A quantum Hall bilayer at total filling 1 of a Landau level that is 90% n = 1 and 10% n = 0, with Yukawa repulsion

Spin-polarized electrons, half in each of two infinite planes, are confined to a Landau level that is 90% n = 1 and 10% n = 0, at total filling ν = 1, with no tunnelling. Lengths are in magnetic lengths ℓ, and energies in e²/ℓ. The pair potential is v(r) = exp(−0.4r)/r, with transform v̂(k) = 2π/√(k² + 0.16). The level's form factor is F = 1 − (9/20)x, with x = k². Between the layers it is v_o = v(√(r² + d²)), for separations d = 0.3, 0.6 and 3. We bound ε, the least interaction energy per particle less the uniform mean field, in this projected model.

Bounds are rounded outwards: lower ones and their terms down, and upper ones (the trial states' energies) up. Gaps and percentages come from the printed numbers.

A particle has on average aₘ ≥ 0 partners of relative angular momentum m in its own layer, and bₘ ≥ 0 in the other. The guiding centres Rⱼ have three nonnegative structure factors s = ⟨|Σⱼσⱼ exp(ik·Rⱼ)|²⟩/N, averaged over angles. In s₊, σ = 1 and the mean density's peak is removed; in s₋, σ = ±1 by layer; and in sₓ, σ flips the layer. With [f] = ∫s f exp(−x/2) dx, x = k² and Laguerre's Lₘ(x),

aₘ = 1 − 2(−1)ᵐ + ([Lₘ]₊ + [Lₘ]₋)/2, bₘ = 1 + ([Lₘ]₊ − [Lₘ]₋)/2, [Lₘ]ₓ = (−1)ᵐ(2 − bₘ).

The last relation holds because swapping a pair's labels is, by the statistics, swapping its positions. Likewise aₘ = 0 for even m. With U_± = F²(v̂ ± v̂_o)/(8π), ε = ε₀ + ([U₊]₊ + [U₋]₋)/2, where ε₀ = −½∫(U₊ + U₋) exp(−x/2) dx = −0.30549, rounded down. Since s ≥ 0, any W ≤ U has [W] ≤ [U], and any Y ≥ 0 has [Y] ≥ 0. A certificate is a W whose moment the constraints bound from below. Interval arithmetic proves each inequality for all x > 0.

d = 0.3.
W₊ = 0.015L₀ + 0.0185L₂ + 0.0005L₃ = 0.034 − 0.0385x + 0.02x²/2 − 0.0005x³/6 ≤ U₊
W₋ = W₊ ≤ U₋

x | 0.5 | 1 | 2 | 3.6 | 4 | 7 | 10 | 15
U₊ | 0.3297 | 0.1210 | 0.0028 | 0.0773 | 0.1210 | 0.6254 | 1.330 | 2.783
W₊ | 0.0172 | 0.0054 | −0.0037 | 0.0211 | 0.0347 | 0.2259 | 0.5657 | 1.425
U₋ | 0.0400 | 0.0194 | 0.0006 | 0.0219 | 0.0359 | 0.2384 | 0.5915 | 1.463

So [W₊]₊ + [W₋]₋ = 0.132 − 0.068ν + 0.001a₃, and ε ≥ −0.30549 + 0.03200 = −0.27349.

d = 0.6.
W₊ = 0.023L₀ + 0.027L₂ + 0.0015L₃ = 0.0515 − 0.0585x + 0.0315x²/2 − 0.0015x³/6 ≤ U₊
W₋ = W₊ ≤ U₋

x | 0.5 | 1 | 2 | 3.2 | 4 | 7 | 10 | 15.9
U₊ | 0.2984 | 0.1070 | 0.0024 | 0.0352 | 0.1015 | 0.5186 | 1.103 | 2.577
W₊ | 0.0262 | 0.0085 | −0.0045 | 0.0174 | 0.0535 | 0.3280 | 0.7915 | 2.098
U₋ | 0.0713 | 0.0334 | 0.0010 | 0.0176 | 0.0554 | 0.3452 | 0.8189 | 2.150

So [W₊]₊ + [W₋]₋ = 0.194 − 0.103ν + 0.003a₃, and ε ≥ −0.30549 + 0.04550 = −0.25999.

d = 3.
W₊ = 0.0305L₀ + 0.034L₂ + 0.003L₃ = 0.0675 − 0.077x + 0.043x²/2 − 0.003x³/6 ≤ U₊
W₋ = W₊ ≤ U₋

x | 0.5 | 1 | 1.8 | 2.7 | 2.8 | 4 | 7 | 11.7
U₊ | 0.2010 | 0.0730 | 0.0065 | 0.0069 | 0.0099 | 0.0786 | 0.4320 | 1.321
W₊ | 0.0343 | 0.0115 | −0.0044 | 0.0065 | 0.0095 | 0.0715 | 0.4105 | 1.309
U₋ | 0.1687 | 0.0674 | 0.0063 | 0.0068 | 0.0098 | 0.0783 | 0.4317 | 1.320

So [W₊]₊ + [W₋]₋ = 0.246 − 0.135ν + 0.006a₃, and ε ≥ −0.30549 + 0.05550 = −0.24999.

Upper bounds come from Hartree–Fock states. In a coherent one every electron is in the layers' even superposition, and in a staggered one each layer has its own shifted copy of the pattern.

State | d = 0.3 | d = 0.6 | d = 3
coherent uniform occupation | −0.2592 | −0.2319 | −0.1684
staggered stripes | −0.2298 (period 15.1) | −0.2145 (period 5.5) | −0.2125 (period 4.6)
staggered triangular Wigner crystal | −0.2138 | −0.2129 | −0.2117
staggered square Wigner crystal | −0.2144 | −0.2139 | −0.2130
staggered square crystal of 2-particle bubbles | −0.2168 | −0.2155 | −0.2132

Optimized lower bounds follow, first from the pair constraints up to a given m, and last with one group of them left out.

Constraints | d = 0.3 | d = 0.6 | d = 3 | Time
s ≥ 0 alone | −0.3055 | −0.3055 | −0.3055 | –
m ≤ 1 | −0.3055 | −0.3055 | −0.3055 | 0.07 s
m ≤ 3 | −0.2727 | −0.2591 | −0.2494 | 0.1 s
m ≤ 5 | −0.2702 | −0.2554 | −0.2459 | 0.2 s
m ≤ 7 | −0.2698 | −0.2542 | −0.2458 | 0.3 s
m ≤ 11 | −0.2696 | −0.2539 | −0.2445 | 0.3 s
m ≤ 15 | −0.2695 | −0.2539 | −0.2442 | 0.5 s
m ≤ 19 | −0.2695 | −0.2538 | −0.2442 | 0.7 s
m ≤ 19 without the statistics' zeros | −0.2696 | −0.2563 | −0.2491 | –
m ≤ 18 without aₘ ≥ 0 | −0.2695 | −0.2539 | −0.2442 | –
m ≤ 19 without bₘ ≥ 0 | −0.2695 | −0.2539 | −0.2442 | –
m ≤ 19 without sₓ ≥ 0 | −0.2700 | −0.2540 | −0.2442 | –

With gaps relative to the best trial energy:
At d = 0.3, −0.2695 ≤ ε ≤ −0.2592 (4.0%).
At d = 0.6, −0.2538 ≤ ε ≤ −0.2319 (9.4%).
At d = 3, −0.2442 ≤ ε ≤ −0.2132 (15%), so the coherent uniform state (Halperin's 111) isn't the ground state.

The first amplitudes at the relaxations' optima are uncertified, and 0 means under 0.0005.

m | 0 | 1 | 2 | 3 | 4 | 5 | 6 | 7
pseudopotential Vₘ in a layer | 0.361 | 0.203 | 0.212 | 0.106 | 0.0699 | 0.0504 | 0.0382 | 0.0299
d = 0.3, Vₘ across | 0.294 | 0.185 | 0.165 | 0.101 | 0.0684 | 0.0497 | 0.0378 | 0.0297
d = 0.3, aₘ | 0 | 0.76 | 0 | 2.20 | 0 | 3.68 | 0 | 2.17
d = 0.3, bₘ | 0 | 3.24 | 0 | 1.80 | 0.01 | 0.28 | 0.17 | 1.31
d = 0.6, Vₘ across | 0.241 | 0.163 | 0.134 | 0.0914 | 0.0645 | 0.0477 | 0.0367 | 0.0289
d = 0.6, aₘ | 0 | 0.87 | 0 | 1.81 | 0 | 3.98 | 0 | 2.36
d = 0.6, bₘ | 0 | 3.13 | 0 | 2.19 | 0.004 | 0 | 0.10 | 1.29
d = 3, Vₘ across | 0.0569 | 0.0465 | 0.0382 | 0.0316 | 0.0263 | 0.0220 | 0.0185 | 0.0157
d = 3, aₘ | 0 | 1.20 | 0 | 0.66 | 0 | 5.02 | 0 | 1.89
d = 3, bₘ | 0.57 | 1.96 | 0 | 2.28 | 1.04 | 0 | 0 | 1.49